The quadrupole moment Θ_zz of HOB from energy bounds alone

HOB is linear, in the order H–O–B along z. It has O–H = 0.96 Å and O–B = 1.28 Å. Ĥ is the Coulomb Hamiltonian of 10 electrons (4 more are frozen) in 9 orbitals: 3σ² 4σ² 1π⁴ 5σ² of Hartree–Fock (RHF) in cc-pVDZ, and the 4 virtual combinations closest to the STO-3G space. Its rounded integrals define a finite-basis problem, not the continuum one. Energies are in mEh, with totals counted from E(RHF) = −100.100 Eh. The Fock levels are 3σ −1424 (72% on O), 4σ −877 (64% on O), 1π −595 (88% on O), 5σ −353 (97% on B), 2π 276 (88% on B), 6σ 420 (55% on H) and 7σ 879 (57% on B). Percentages are uncertified weights of orbitals on atoms and, below, of vectors in excitations i → a of the RHF determinant (only the largest are listed).

ψ is the lowest of 1436 ¹A₁ states (in C₂v), and A is the quadrupole moment Θ_zz, ½Σq(3z² − r²) over all charges q, about the centre of nuclear charge (in ea₀²). Operators are projected on these states. Enclose ⟨A⟩ in ψ from the concavity of the lowest energy of Ĥ + λA, using a sharp floor under the second level and these trial states, found anew at each λ in fixed orbitals: Ritz vectors in the Hartree–Fock determinant's Krylov spaces. Bounds are rounded outwards. Widths are taken from the printed bounds; other table entries, intermediate steps and diagnostics use unrounded values.

As exceptions, the worked example's bounds on ⟨A⟩, its δ, each λ* and ratios quoted in the text come from the printed numbers. The Ritz bound U is rounded up, and Temple's L down.

Shell by shell, RHF gives 18.251 (nuclei and frozen electrons) − 2×0.787 (3σ) − 2×2.163 (4σ) − 4×0.108 (1π) − 2×6.300 (5σ) ≈ −0.68. A's spectrum lies between A₋ = −25.8 and A₊ = 13.9. With ψ as a trial state, the lowest ¹A₁ level of Ĥ + λ(A + 0.7) obeys E₀(λ) ≤ E₀(0) + λ(⟨A⟩ + 0.7). So ⟨A⟩ is enclosed by a Ritz bound U ≥ E₀(0) and Temple's L = E − σ²/(β − E) ≤ E₀(±λ), where E and σ are a trial state's mean energy and spread. β is the second level (at λ = 0, 71% 5σ → 6σ) rounded down, and is proved by an untimed Cholesky factorization after lifting the lowest state. λ is in mEh per ea₀².

Krylov 6 (6 functions) has U = −83.50. At λ = 10, L = −85.018 − 44.624²/(333 + 85.018) ≈ −89.79, so ⟨A⟩ ≥ −0.7 + (−89.79 + 83.50)/10 ≈ −1.4. At λ = −10, L = −88.827 − 67.961²/(337 + 88.827) ≈ −99.68, so ⟨A⟩ ≤ −0.7 + (−83.50 + 99.68)/10 ≈ 1.0.
λ | E | σ | β | L | ⟨A⟩
−50 | −181.69 | 129 | 110 | −239.05 | ≤ 2.5
−20 | −101.24 | 81.2 | 332 | −116.46 | ≤ 1.0
−10 | −88.83 | 68.0 | 337 | −99.68 | ≤ 1.0
−5 | −85.29 | 61.5 | 337 | −94.24 | ≤ 1.5
−2 | −84.01 | 57.6 | 337 | −91.91 | ≤ 3.6
0 | −83.51 | 55.2 | 337 | −90.75 | –
2 | −83.27 | 52.8 | 336 | −89.93 | ≥ −4.0
5 | −83.43 | 49.4 | 335 | −89.28 | ≥ −1.9
10 | −85.02 | 44.6 | 333 | −89.79 | ≥ −1.4
20 | −92.99 | 38.7 | 326 | −96.57 | ≥ −1.4
50 | −152.70 | 44.6 | 227 | −157.94 | ≥ −2.2

Summed over excited states, the uncertified curvature −E₀″(0) is χ = 2×1.27²/422 (71% 5σ → 6σ) + 2×1.73²/652 (84% 5σ² → 2π²) + 2×2.58²/852 (52% 5σ → 7σ) + 2×3.38²/923 (83% 4σ → 6σ) + … ≈ 0.0699. If the uncertainty δ = U − L(0) = 7.25 and χ stayed constant, ±λ would give a width of 2δ/λ + χλ, which is least, 2.0, at λ* = √(14.50/0.0699) ≈ 14. Of the actual 2.4, rounding aside, about 59% comes from the errors of L, 31% from curvature and the rest from the error of U. Upper bounds E cannot replace L: doing so at λ = ±0.5 would claim [−0.532, −0.498], and miss the true −0.469.

For each trial space, trying round λ in a range set by λ*, the excitation gap and A's spread, and with the width in units of 0.213, the distance from RHF's −0.682 to the uncertified true −0.469:
trial | dimension | ms each | δ | λ* | best λ tried | lower | upper | width
RHF | 1 | <0.1 | 480 | 120 | 50, −20 | −23 | A₊ | 170
Krylov 2 | 2 | 5 | 87 | 50 | 50, −20 | −6 | 6 | 56
Krylov 4 | 4 | 9 | 27 | 28 | ±20 | −2.3 | 2.8 | 24
Krylov 6 | 6 | 12 | 7.2 | 14 | ±10 | −1.4 | 1.0 | 11
Krylov 8 | 8 | 16 | 1.2 | 5.9 | ±5 | −0.85 | 0.00 | 4.0
Krylov 12 | 12 | 25 | 0.051 | 1.2 | ±1 | −0.56 | −0.38 | 0.85
Krylov 16 | 16 | 33 | 0.0035 | 0.32 | ±0.5 | −0.493 | −0.443 | 0.23

From Krylov 6 to Krylov 16, δ shrinks 2100-fold and the width 48-fold. The RHF value, −0.6817, is first excluded by Krylov 12, and Krylov 16 proves that correlation in this space raises ⟨A⟩ by 0.188 to 0.239 ea₀². ⟨A⟩ is negative, as Krylov 12 is the first to prove. Of the uncertified shift, 0.213, changes of occupation (chiefly 4σ −0.021, 1π −0.038, 5σ −0.055, 2π +0.087 and 6σ +0.019) supply 0.047. The other 0.166 is off-diagonal, A_pq times the density matrix, with its largest terms from 5σ–7σ (2×2.82×0.0227 ≈ 0.13), 5σ–6σ (2×1.01×0.0420 ≈ 0.085) and 1π–2π (4×0.122×(−0.0513) ≈ −0.025).

Varying O–B, with new orbitals but λ kept near its best value above, Krylov 16 gives:
O–B | RHF value | β − U | δ | λ | lower | upper
1.10 Å | −0.85 | 407 | 0.0029 | ±0.5 | −0.779 | −0.740
1.28 Å | −0.68 | 422 | 0.0035 | ±0.5 | −0.493 | −0.443
1.50 Å | 0.01 | 331 | 0.011 | ±0.5 | 0.329 | 0.425
1.70 Å | 1.04 | 250 | 0.040 | ±1 | 1.40 | 1.63
2.00 Å | 3.04 | 160 | 0.26 | ±2 | 3.14 | 3.84

So ⟨A⟩ rises at each step from 1.10 Å to 2.00 Å, and it has opposite signs at 1.28 Å and 1.50 Å.